Building the Kantorovich potential of four electrons on 8 sites of a triangular lattice

A finite lattice model has four electrons, at most one per site. Along two unit vectors at 60°, the sites are A (0,0), B (1,0), C (2,0), D (0,1), E (1,1), F (2,1), G (0,2), H (1,2):

  A B C
   D E F
    G H

The softened Coulomb pair energy 120/√(r² + 2) is rounded to w = 69, 54, 49, 40 at squared distances r² = 1, 3, 4, 7. The mean occupations are ρ = A 0.55, B 0.95, C 0.55, D 0.55, E 0.55, F 0.3, G 0.3, H 0.25. A plan is a mixture of configurations (lists of occupied sites) with these means, and V is the least mean repulsion of any plan. No quantum state with these occupations has less.

The pair energies are
   B  C  D  E  F  G  H
A 69 49 69 54 40 49 40
B    69 69 69 54 54 49
C       54 69 69 49 54
D          69 49 69 54
E             69 69 69
F                54 69
G                   69

Given any potential u on the sites, call a configuration's repulsion minus its sum of u its net energy. If c is the lowest of the 70 net energies, averaging gives V ≥ c + Σ u_i ρ_i. Start from the Fermi–Amaldi potential, 3/4 of Σ_{j≠i} w_ij ρ_j, rounded: u = A 148, B 147, C 157, D 165, E 172, F 157, G 161, H 155. The lowest is ACFG, with c = 310 − 148 − 157 − 157 − 161 = −313, so V ≥ −313 + 626.9 = 313.9.

If every lowest configuration has at most k electrons in a set S, but ρ(S) > k, raising u on S by δ gains δ(ρ(S) − k), until a fuller configuration ties. Each step scans many sets for an S with a large gain. It lists the configurations that are lowest, then one that ties with them soonest and its present net energy.
1. S = B has ρ = 0.95 but gets none from ACFG. ABFG has 1 there, at 320 − 148 − 147 − 157 − 161 = −293, so δ = 20. Now u = (148, 167, 157, 165, 172, 157, 161, 155), c = −313, V ≥ 332.9.
2. S = BCE has ρ = 2.05 but gets 1 from ABFG, ACFG. ACEG has 2 there, at 339 − 148 − 157 − 172 − 161 = −299, so δ = 14. Now u = (148, 181, 171, 165, 186, 157, 161, 155), c = −327, V ≥ 347.6.
3. S = ABCDEF has ρ = 3.45 but gets 3 from ABFG, ACEG, ACFG. ABEF has 4 there, at 355 − 148 − 181 − 186 − 157 = −317, so δ = 10. Now u = (158, 191, 181, 175, 196, 167, 161, 155), c = −357, V ≥ 352.1.
4. S = BDEG has ρ = 2.35 but gets at most 2 from ABEF, ABFG, ACEG, ACFG. BCEG has 3 there, at 379 − 191 − 181 − 196 − 161 = −350, so δ = 7. Now u = (158, 198, 181, 182, 203, 167, 168, 155), c = −371, V ≥ 354.55.
5. S = ABCD has ρ = 2.6 but gets 2 from ABEF, ABFG, ACEG, BCEG, BDEF. BCDH has 3 there, at 349 − 198 − 181 − 182 − 155 = −367, so δ = 4. Now u = (162, 202, 185, 186, 203, 167, 168, 155), c = −379, V ≥ 356.95.
6. S = ABDEGH has ρ = 3.15 but gets 3 from ABEF, ABFG, ACEG, BCDH, BCEG, BDEF. ABEH has 4 there, at 350 − 162 − 202 − 203 − 155 = −372, so δ = 7. Now u = (169, 209, 185, 193, 210, 167, 175, 162), c = −400, V ≥ 358.
7. S = AD has ρ = 1.1 but gets at most 1 from ABEF, ABEH, ABFG, ACEG, BCDH, BCEG, BDEF. ACDE has 2 there, at 364 − 169 − 185 − 193 − 210 = −393, so δ = 7. Now u = (176, 209, 185, 200, 210, 167, 175, 162), c = −407, V ≥ 358.7.
8. S = ABD has ρ = 2.05 but gets at most 2 from ABEF, ABEH, ABFG, ACDE, ACEG, BCDH, BDEF. ABDF has 3 there, at 350 − 176 − 209 − 200 − 167 = −402, so δ = 5. Now u = (181, 214, 185, 205, 210, 167, 175, 162), c = −417, V ≥ 358.95.
9. S = BCEG has ρ = 2.35 but gets at most 2 from ABDF, ABEF, ABEH, ABFG, ACDE, BCDH, BDEF. ABCG has 3 there, at 339 − 181 − 214 − 185 − 175 = −416, so δ = 1. Now u = (181, 215, 186, 205, 211, 167, 176, 162), c = −419, V ≥ 359.3.
10. S = ABD has ρ = 2.05 but gets 2 from ABCG, ABEF, ABEG, ABEH, ABFG, ACDE, BCDH, BDEF. ABDF has 3 there, at 350 − 181 − 215 − 205 − 167 = −418, so δ = 1. Now u = (182, 216, 186, 206, 211, 167, 176, 162), c = −421, V ≥ 359.35.
11. S = BCE has ρ = 2.05 but gets at most 2 from ABCG, ABDF, ABEF, ABEG, ABEH, ABFG, ACDE, BCDH, BDEF. BCDE has 3 there, at 399 − 216 − 186 − 206 − 211 = −420, so δ = 1. Now u = (182, 217, 187, 206, 212, 167, 176, 162), c = −423, V ≥ 359.4.
12. S = ABD has ρ = 2.05 but gets 2 from ABCG, ABEF, ABEG, ABEH, ACDE, BCDE, BCDH, BDEF. ABDF has 3 there, at 350 − 182 − 217 − 206 − 167 = −422, so δ = 1. Now u = (183, 218, 187, 207, 212, 167, 176, 162), c = −425, V ≥ 359.45.

The lowest configurations can now be mixed into ρ, and such a plan attains the bound:
probability | configuration | repulsion | sum of u
0.3 | ABCG | 69 + 49 + 49 + 69 + 54 + 49 = 339 | 764
0.25 | BDEF | 69 + 69 + 54 + 69 + 49 + 69 = 379 | 804
0.15 | ABEH | 69 + 54 + 40 + 69 + 49 + 69 = 350 | 775
0.1 | BCDE | 69 + 69 + 69 + 54 + 69 + 69 = 399 | 824
0.1 | BCDH | 69 + 69 + 49 + 54 + 54 + 54 = 349 | 774
0.05 | ABDF | 69 + 69 + 40 + 69 + 54 + 49 = 350 | 775
0.05 | ACDE | 49 + 69 + 54 + 54 + 69 + 69 = 364 | 789
Hence V = 0.3·339 + 0.25·379 + 0.15·350 + 0.1·399 + 0.1·349 + 0.05·350 + 0.05·364 = 359.45, which is 58.73 below the mean field, Σ_{i<j} w_ij ρ_i ρ_j = 418.18. Relative to that 58.73, the gap was 78% initially, 13% after step 3, 2.5% after step 6, 0.26% after step 9 and 0.085% after step 11.

Other starting points would have given:
trial potential | u, rounded | lowest | V ≥ | gap
zero | 0, 0, 0, 0, 0, 0, 0, 0 | ACFG, ACGH | 310 | 84%
the Hartree potential Σ_{j≠i} w_ij ρ_j | 197, 196, 209, 220, 230, 210, 215, 207 | ACFG | 315.25 | 75%
the potential of ρ less the one unit of charge nearest the site (its own first) | 166, 193, 178, 189, 199, 161, 166, 156 | ACEG | 353.05 | 11%